Temple's bound for H₆⁵⁺ as a pentagonal pyramid

Nuclei 1–5 (charge 1) are at height z = 0, 3.4 from the z axis, at azimuths 0°, 72°, …, 288°; nucleus 6 (charge 1) is at (0,0,4.8). They are held fixed. An electron in ℝ³, at distances r₁, …, r₆ from them, has H = −½Δ − 1/r₁ − … − 1/r₆ in atomic units. We enclose its ground energy E from a trial function's mean ⟨H⟩ and variance σ².

Bounds are rounded outwards (lower ones down, upper ones up), and gaps come from the printed numbers. Each basis's ⟨H⟩ and Eckart's numerator are rounded up, and ρ and Eckart's denominator down.

The point group C₅v makes the sites within {1–5} equivalent. The distances, which the sums use unrounded, are
site | to 1 | to 2 | to 3 | to 4 | to 5 | to 6 | others' charge/distance, summed | ⟨H⟩ in its 1s orbital
1 | 0 | 3.997 | 6.47 | 6.47 | 3.997 | 5.88 | 0.980 | −1.48
6 | 5.88 | 5.88 | 5.88 | 5.88 | 5.88 | 0 | 0.850 | −1.35

The ground state has no node, so the group leaves it unchanged, and all trial functions below are invariant too. If ρ is at most the next level of that symmetry, then ⟨(H−E)(H−ρ)⟩ ≥ 0, so E ≥ ⟨H⟩ − σ²/(ρ − ⟨H⟩) once ⟨H⟩ < ρ. Birman–Schwinger with N Sturmian shells on each of the 6 sites and a bounded tail certifies these floors under the first three such levels:
N | lowest | second | third | time
2 | −3.56 | −3.56 | −2.38 | 30 ms
4 | −2.04 | −2.01 | −1.44 | 30 ms
6 | −1.70 | −1.53 | −1.27 | 50 ms
8 | −1.64 | −1.43 | −1.21 | 0.1 s
12 | −1.62 | −1.39 | −1.18 | 0.5 s
18 | −1.610 | −1.381 | −1.168 | 8.2 s
So take ρ = −1.39.

As a first trial function u, add up
e^(−0.06rᵢ²) + 10e^(−0.3rᵢ²) + 10e^(−2rᵢ²) for i = 1–5;
e^(−0.3r₆²) + 2e^(−2r₆²).
With T = −½Δ and V = T − H, normalized u has ⟨T⟩ = 0.311, ⟨V⟩ = 1.861, ‖Tu‖² = 0.520, 2⟨Tu,Vu⟩ = 2.045 and ⟨V²⟩ = 4.145. So ⟨H⟩ is in [−1.551, −1.550] and σ² = ‖Hu‖² − ⟨H⟩² ≈ 0.520 − 2.045 + 4.145 − 2.403, from unrounded integrals, is at most 0.218, which gives E ≥ −1.551 − 0.218/0.16 ≥ −2.92.

Now give each site Gaussians with exponents 0.015×2.5ʲ, j = 0–31 for s, 1–10 for p, 1–6 for d and 2–4 for f, and keep their combinations of that symmetry; the interval integrals take 9.4 s. Temple uses the Ritz vector, and Lehmann's bound is Temple's maximized over the basis, which grows in j or in angular momentum, whichever gives the smaller σ². The split is the percentage of σ² within 0.15 of a site, from 0.15 to 1.5, and beyond 1.5 (uncertified).
basis | size | ⟨H⟩ | σ² ≤ | split | Temple | Lehmann | its gap/(−E)
s, j≤3 | 8 | −1.506 | 0.203 | 33/50/17 | −3.26 | −3.09 | 99%
sp, j≤3 | 17 | −1.556 | 0.150 | 37/52/11 | −2.46 | −2.22 | 41%
spd, j≤3 | 29 | −1.564 | 0.145 | 39/52/9 | −2.40 | −2.09 | 33%
spd, j≤6 | 56 | −1.605 | 0.141 | 87/13/<1 | −2.27 | −1.95 | 21%
spd, j≤10 | 76 | −1.607 | 0.0304 | 98/1/1 | −1.75 | −1.72 | 7.0%
spd, j≤15 | 86 | −1.6072 | 0.00368 | 86/2/12 | −1.625 | −1.624 | 1.0%
spd, j≤20 | 96 | −1.60721 | 0.000843 | 39/7/54 | −1.6111 | −1.6106 | 0.21%
spdf, j≤20 | 111 | −1.60751 | 0.000360 | 89/2/9 | −1.6092 | −1.6092 | 0.11%
spdf, j≤25 | 121 | −1.607511 | 7.36×10⁻⁵ | 46/9/45 | −1.60785 | −1.60782 | 0.019%
spdf, j≤31 | 133 | −1.607511 | 4.33×10⁻⁵ | 8/16/76 | −1.60772 | −1.60768 | 0.011%
In the last row Temple's bound is 4.33×10⁻⁵/0.218 ≈ 0.00020 under ⟨H⟩, and beats the Sturmian floor −1.610.

Raising the top exponent from 143 to 13970 divides σ² by 8.3 and lifts Temple's bound by 0.13, while the unrounded ⟨H⟩ moves by 8×10⁻⁶. A missing cusp costs variance in proportion to (charge × ψ)² at the site. The best ψ has |ψ| = 0.20 at {1–5} and |ψ| = 0.042 at {6}, which, counting every site, predicts shares of 99% and 1%; within 0.15 of the sites, the row spd, j≤10 has 99% and 1%. In the row spd, j≤6, Lehmann's vector cuts Temple's error, measured from −1.607511, 1.9-fold although only 86% of it is the wanted state; 3% is the last row's second Ritz state, at −1.38.

Leaving out some of the 133 functions moves the two unrounded bounds as follows:
left out | ⟨H⟩ rises by | Lehmann falls by
j>10 | 7.9×10⁻⁶ | 0.10
exponents up to 0.0375 | 2.9×10⁻⁶ | 1.6×10⁻⁵
p | 0.0045 | 0.028
d | 0.0025 | 0.0085
f | 0.00030 | 0.0014
those on {1–5} | 0.12 | 0.25
those on {6} | 0.00058 | 0.00043

The second level's floor from N = 4, −2.01, is under E itself and can't serve as ρ. With ρ = −1.53 from N = 6, Temple's last gap would be 0.00056 in place of 0.00020. Ignoring symmetry, ρ couldn't exceed the first excited level, about −1.5163 (uncertified), which would widen the gap at least 2.3-fold. Lehmann's method with two levels under ρ = −1.17 gives E ≥ −1.60759. Its floor for the second level of this symmetry, with the second Ritz value, puts that level in [−1.37667, −1.37638], which is [0.23084, 0.23121] above E. By Eckart's inequality, at most (⟨H⟩ − E)/(ρ − E) ≤ 7.9×10⁻⁵/0.217 ≤ 0.00037 of the last Ritz vector's squared norm lies outside the true state. Altogether −1.60759 ≤ E ≤ −1.607511.